Ground-state conditions on ⟨Z⟩ for the spin-1/2 XYZ model in a field on a modulated star lattice, J = (0.3, 0.5, −1), η = 0.8, Δ = −0.3, h = 0.5

Spins 1/2 with Pauli matrices X, Y, Z sit on an infinite star lattice with a periodic pattern of couplings. Its 2D cell has six sites (A1 to A3, B1 to B3), and B2(0,1) is B2 shifted by (0,1) cells. Each cell's nine bonds form three symmetry classes:
class 1, J₁ = 0.3: A1–A2, A1–A3, A2–A3 (making triangles)
class 2, J₂ = 0.5: B1–B2, B1–B3, B2–B3 (making triangles)
class 3, J₃ = −1: A1–B1, A2–B2(0,1), A3–B3(1,0) (making dimers)
H = Σ J (XᵢXⱼ + η YᵢYⱼ + Δ ZᵢZⱼ) − h Σ Zᵢ counts each bond once, with η = 0.8, Δ = −0.3 and h = 0.5. Bound m(B), the mean of ⟨Z⟩ over the B sites, from both sides, for every periodic state that has the least energy per site, e.

Bounds and ranges are rounded outwards (lower ends down, upper ends up). Widths and percentages come from the printed numbers.

Let x₁, x₂, x₃ be the means of ⟨XX⟩ over each class, y₁, y₂, y₃ those of ⟨YY⟩ over each class, z₁, z₂, z₃ those of ⟨ZZ⟩ over each class and m(A), m(B) those of ⟨Z⟩ over each letter's sites. Then e = 0.15 x₁ + 0.25 x₂ − 0.5 x₃ + 0.12 y₁ + 0.2 y₂ − 0.4 y₃ − 0.045 z₁ − 0.075 z₂ + 0.15 z₃ − 0.25 m(A) − 0.25 m(B). A ground state is stationary, ⟨[H, O]⟩ = 0 for any local O. It is also stable, ⟨P†[H, P]⟩ ≥ 0, as no local operator P can lower its energy (Bratteli–Kishimoto–Robinson). Both conditions are linear in the state, so they survive averaging over symmetries.

Call B1 site 0 and its neighbours B2, B3, A1 sites 1 to 3. Then
  [H, X₀]/2i = −0.5 Y₀ − 0.15 Y₀Z₁ − 0.15 Y₀Z₂ + 0.3 Y₀Z₃ − 0.4 Z₀Y₁ − 0.4 Z₀Y₂ + 0.8 Z₀Y₃
  [H, Y₀]/2i = 0.5 X₀ + 0.15 X₀Z₁ + 0.15 X₀Z₂ − 0.3 X₀Z₃ + 0.5 Z₀X₁ + 0.5 Z₀X₂ − Z₀X₃
For P = aX₀ + ibY₀, stability reads a²(0.5 m(B) + 0.3 z₂ − 0.3 z₃ − 0.8 y₂ + 0.8 y₃) + 2ab(−0.5 − 0.3 m(B) + 0.3 m(A)) + b²(0.5 m(B) + 0.3 z₂ − 0.3 z₃ − x₂ + x₃) ≥ 0 for all real a and b. In particular a = ±b gives 0.4 m(B) + 0.6 z₂ − 0.6 z₃ − 0.8 y₂ + 0.8 y₃ − x₂ + x₃ − 1 + 0.6 m(A) ≥ 0 and 1.6 m(B) + 0.6 z₂ − 0.6 z₃ − 0.8 y₂ + 0.8 y₃ − x₂ + x₃ + 1 − 0.6 m(A) ≥ 0.
Stationarity of Y₀X₁, with equivalent strings merged and A2(0,−1) as site 4, is
  0.1 m(B) + 0.5 x₂ − 0.5 y₂ + 0.65 ⟨X₀X₁Z₂⟩ − 0.3 ⟨X₀X₁Z₃⟩ − 0.55 ⟨Y₀Y₁Z₂⟩ + 0.3 ⟨Y₀Y₁Z₄⟩ + 0.8 ⟨Y₀Z₁Y₄⟩ − ⟨Z₀X₁X₃⟩ = 0.

Any state bounds e from above. These repeat a unit along the given cell vectors, perhaps with commuting or disjoint gates on top, so that interval arithmetic can evaluate them on the infinite lattice.
optimized unit | repeated by | e ≤
six unentangled spins | (1,0) (0,1) | −0.7376
six spins with 9 commuting gates exp(−iθSᶻSᶻ), one a bond, in local axes | (1,0) (0,1) | −1.05 + 10⁻⁶
one 12-site cluster | (1,0) (1,−2) | −1.0877
one 12-site and one 6-site cluster joined by three 4-site gates | (1,1) (1,−2) | −1.0948

The matrix ⟨P†Q⟩ over any list of operators is positive semidefinite in every state. A ground state averaged over symmetries keeps its energy, so entries can be equated under translations and 6 point operations, and many vanish or coincide by spin symmetries and time reversal. Optimizing over the remaining entries, or moments, is a semidefinite program, whose dual certificate is verified in interval arithmetic. Lists are centred on A1 and B1, with 1 included, and reach is the sum of an operator's sites' distances from the centre, in bonds. This positivity uses X, Y, Z to reach 3 (42+42); H's own bond strings to reach 4 (27+27); other Pauli strings on bonds to reach 4 (54+54); products of spins two steps apart to reach 2 (54+54). Stability uses X, Y, Z to reach 2 (24+24); bond strings to reach 2 (36+36). The equations come from those short products O of two listed operators whose commutator needs no new moment. Each row minimizes and maximizes m(B), and also e where no trial energy is assumed.
row | constraints | moments | equations | m(B) | width, of the possible 2 | e | seconds for m(B)
1 | positivity, and e at most the unentangled state's | 1083 | 0 | −0.837 to 0.855 | 85% | ≥ −1.1057 | 2
2 | positivity, and e at most the best trial state's | 1083 | 0 | −0.159 to 0.164 | 16% | ≥ −1.1057 | 2
3 | positivity and stationarity, with no trial state | 1083 | 78 | −0.967 to 0.990 | 98% | −1.1053 to 1.0535 | 2
4 | row 3, and stability for P on one site | 1083 | 78 | −0.561 to 0.987 | 77% | −1.1053 to −0.2660 | 2
5 | row 3, and stability for sums of one-site operators | 1083 | 78 | −0.405 to 0.829 | 62% | −1.1053 to −0.4387 | 2
6 | row 5, with bond strings in those sums | 1269 | 116 | −0.016 to 0.088 | 5.2% | −1.1053 to −1.0485 | 3
7 | row 6 without stationarity | 1269 | 0 | −0.041 to 0.123 | 8.2% | −1.1057 to −1.0430 | 3
8 | row 6, and e at most the best trial state's | 1269 | 116 | −0.013 to 0.037 | 2.5% | ≥ −1.1053 | 3
9 | row 8 with longer lists | 3498 | 202 | −0.007 to 0.028 | 1.8% | ≥ −1.1025 | 40

Row 9 takes X, Y, Z to reach 4 (66+66); H's own bond strings to reach 6 (51+51); products of spins two steps apart to reach 3 (72+72); three-spin products to reach 2 (81+81) for positivity and X, Y, Z to reach 3 (42+42) for stability. The trial energy alone (row 2) leaves a window of 0.323, stability and stationarity alone (row 6) leave 0.104, and together (row 8) they leave 0.05. With no wavefunction at all, the conditions prove e ≤ −1.0485, which beats the unentangled state but not the best one.

The rows' certificates aren't printed. Row 9 gives the best lower bound on e, and a trial state the best upper one. So −1.1025 ≤ e ≤ −1.0948, which is 0.3572 to 0.3649 below the unentangled state's −0.7376. Diagonalizing 12 sites with periods (1,0) (1,−2) gives an uncertified −1.1094, which the lower bound rules out for the infinite lattice.
The result is −0.007 ≤ m(B) ≤ 0.028, from row 9. The unentangled state has 0.374, which is ruled out, and the best trial state has 0.001. Row 8 also bounds other symmetry-averaged means:
mean | proved range
x₁ | −0.193 to −0.045
x₂ | −0.208 to −0.120
x₃ | 0.944 to 0.988
XX on A1–B2 (2 steps apart) | −0.209 to −0.120
XX on A1–B2(0,1) (2 steps apart) | −0.191 to −0.046
XX on A1–A2(0,−1) (3 steps apart) | −0.210 to −0.096

At other fields, row 6 needs no trial state to give:
h | m(B) | e | width of e's range, relative to its lower end
0.1 | −0.024 to 0.031 | −1.1047 to −1.0559 | 4.4%
0.3 | −0.019 to 0.047 | −1.1049 to −1.0541 | 4.6%
0.7 | −0.014 to 0.237 | −1.1062 to −1.0318 | 6.7%
0.9 | −0.012 to 0.519 | −1.1126 to −0.9994 | 10%
1.3 | 0.561 to 0.993 | −1.2801 to −1.2678 | 0.96%